Solvable potentials from below for a well with exponential walls

(a) A particle on the line has H = −d²/dx² + V with V = (1/2)e^(−3x) + (1/2)e^(2x) (ħ²/2m = 1). E₀ < E₁ < … are its levels. Bound the first levels from below, each by its own solvable potential, and enclose the spacing E₁ − E₀.
(b) As in (a), with V = 4e^(−3x) + (1/2)e^(2x).

Bounds are rounded outwards (lower ones down, upper ones up). Percentages and bounds on E₁ − E₀ come from the rounded numbers as printed.

(a) Put y = e^(−x) > 0, so that y′ = −y and V = y³/2 + 1/(2y²).

By the min–max principle, V ≥ V₀ + C everywhere puts each level at least C above the matching level of V₀. The best V₀ can differ for each n.

Level n = 0. The Morse potential V₀ = 49y²/16 − 49y/8 has levels eₙ = −(5/4 − n)² for n < 5/4, and a continuum from 0. Since
  y²(V − V₀ − 119/30) = y⁵/2 − 49y⁴/16 + 49y³/8 − 119y²/30 + 1/2 = (y − 3/4)²[(1/2)y(y − 5/2)² + (3/16)(y − 2)² + 325/2352] + (529/62720)(y − 5/23)² ≥ 0
min–max gives E₀ ≥ −25/16 + 119/30 = 577/240.

Level n = 1. The Morse potential V₀ = 4y² − 34y/3 has levels eₙ = −(7/3 − n)² for n < 7/3, and a continuum from 0. Since
  y²(V − V₀ − 53/8) = y⁵/2 − 4y⁴ + 34y³/3 − 53y²/8 + 1/2 = (y − 1/2)²[(1/2)y(y − 7/2)² + 19y/12 + 47/24] + y/32 + 1/96 ≥ 0
min–max gives E₁ ≥ −16/9 + 53/8 = 349/72.

Level n = 2. The Morse potential V₀ = 25y²/4 − 45y/2 has levels eₙ = −(4 − n)² for n < 4, and a continuum from 0. Since
  y²(V − V₀ − 87/8) = y⁵/2 − 25y⁴/4 + 45y³/2 − 87y²/8 + 1/2 = (y − 3/8)²[(1/2)y(y − 47/8)² + 49y/64 + 111/32] + 549y/8192 + 25/2048 ≥ 0
min–max gives E₂ ≥ −4 + 87/8 = 55/8.

Upper bounds. The eigenvalues of H on any two-dimensional subspace, its Ritz values, lie above E₀ and E₁ in turn. Take φ = y^(5/2) e^(−3y) and the orthogonal χ = (y − 5/6)φ. Matrix elements are taken as (g, Hh) = ∫(g′h′ + Vgh). Averaging over the normalized φ², ⟨yⁿ⁺¹⟩/⟨yⁿ⟩ = (n + 5)/6, so ⟨1/y²⟩ = 3, ⟨1/y⟩ = 3/2, ⟨y⟩ = 5/6, ⟨y²⟩ = 5/6, ⟨y³⟩ = 35/36, ⟨y⁴⟩ = 35/27 and ⟨y⁵⟩ = 35/18. Then
  (φ, Hφ) = ⟨y³/2 + 9y² − 15y + 25/4 + 1/(2y²)⟩ = 35/72 + 15/2 − 25/2 + 25/4 + 3/2 = 233/72
  (φ, Hχ) = ⟨y⁴/2 + 103y³/12 − 51y²/2 + 85y/4 − 125/24 + 1/(2y) − 5/(12y²)⟩ = 35/54 + 3605/432 − 85/4 + 425/24 − 125/24 + 3/4 − 5/4 = −37/144
  (χ, Hχ) = ⟨y⁵/2 + 49y⁴/6 − 2567y³/72 + 97y²/2 − 25y + 697/144 − 5/(6y) + 25/(72y²)⟩ = 35/36 + 1715/162 − 89845/2592 + 485/12 − 125/6 + 697/144 − 5/4 + 25/24 = 2881/2592
  ‖χ‖² = ⟨y² − 5y/3 + 25/36⟩ = 5/6 − 25/18 + 25/36 = 5/36
The Ritz values solve (E − 233/72)(E − 2881/360) = 1369/2880, so E₀ ≤ 2023/360 − √((143/60)² + 1369/2880) < 3.14 and E₁ ≤ 2023/360 + √((143/60)² + 1369/2880) < 8.11.

So 2.40 ≤ E₀ ≤ 3.14 and 4.84 ≤ E₁ ≤ 8.11, which gives 1.70 ≤ E₁ − E₀ ≤ 5.71. Numerically (not certified) the levels are 3.006, 7.522 and 12.943, so the lower bounds 2.40, 4.84 and 6.87 miss by 13%, 59% and 134% of the first spacing.

(b) Put y = e^(−x) > 0, so that y′ = −y and V = 4y³ + 1/(2y²).

Level n = 0. The Morse potential V₀ = 16y² − 22y has levels eₙ = −(9/4 − n)² for n < 9/4, and a continuum from 0. Since
  y²(V − V₀ − 142/15) = 4y⁵ − 16y⁴ + 22y³ − 142y²/15 + 1/2 = 4y(y − 1/2)²(y − 3/2)² + (81/32)(y − 4/9)² + y²/480 ≥ 0
min–max gives E₀ ≥ −81/16 + 142/15 = 1057/240.

Level n = 1. The Morse potential V₀ = 81y²/4 − 63y/2 has levels eₙ = −(3 − n)² for n < 3, and a continuum from 0. Since
  y²(V − V₀ − 25/2) = 4y⁵ − 81y⁴/4 + 63y³/2 − 25y²/2 + 1/2 = (y − 1/3)²[4y(y − 211/96)² + 23y/2304 + 103/258] + (9025/4644)(y − 46/95)² ≥ 0
min–max gives E₁ ≥ −4 + 25/2 = 17/2.

Level n = 2. The Morse potential V₀ = 25y² − 50y has levels eₙ = −(9/2 − n)² for n < 9/2, and a continuum from 0. Since
  y²(V − V₀ − 55/3) = 4y⁵ − 25y⁴ + 50y³ − 55y²/3 + 1/2 = (y − 3/10)²[4y(y − 113/40)² + 1663y/400 + 1987/375] + (1/20)(y − 17/25)² ≥ 0
min–max gives E₂ ≥ −25/4 + 55/3 = 145/12.

Upper bounds. Take φ = y⁴ e^(−7y) and the orthogonal χ = (y − 4/7)φ. Averaging over the normalized φ², ⟨yⁿ⁺¹⟩/⟨yⁿ⟩ = (n + 8)/14, so ⟨1/y²⟩ = 14/3, ⟨1/y⟩ = 2, ⟨y⟩ = 4/7, ⟨y²⟩ = 18/49, ⟨y³⟩ = 90/343, ⟨y⁴⟩ = 495/2401 and ⟨y⁵⟩ = 2970/16807. Then
  (φ, Hφ) = ⟨4y³ + 49y² − 56y + 16 + 1/(2y²)⟩ = 360/343 + 18 − 32 + 16 + 7/3 = 5539/1029
  (φ, Hχ) = ⟨4y⁴ + 327y³/7 − 91y² + 52y − 64/7 + 1/(2y) − 2/(7y²)⟩ = 1980/2401 + 29430/2401 − 234/7 + 208/7 − 64/7 + 1 − 4/3 = −781/7203
  (χ, Hχ) = ⟨4y⁵ + 311y⁴/7 − 6110y³/49 + 113y² − 288y/7 + 561/98 − 4/(7y) + 8/(49y²)⟩ = 11880/16807 + 153945/16807 − 549900/16807 + 2034/49 − 1152/49 + 561/98 − 8/7 + 16/21 = 49559/100842
  ‖χ‖² = ⟨y² − 8y/7 + 16/49⟩ = 18/49 − 32/49 + 16/49 = 2/49
The Ritz values solve (E − 5539/1029)(E − 49559/4116) = 609961/2117682, so E₀ ≤ 3415/392 − √((27403/8232)² + 609961/2117682) < 5.34 and E₁ ≤ 3415/392 + √((27403/8232)² + 609961/2117682) < 12.09.

So 4.40 ≤ E₀ ≤ 5.34 and 8.50 ≤ E₁ ≤ 12.09, which gives 3.16 ≤ E₁ − E₀ ≤ 7.69. Numerically (not certified) the levels are 5.175, 11.522 and 18.866, so the lower bounds 4.40, 8.50 and 12.08 miss by 12%, 48% and 107% of the first spacing.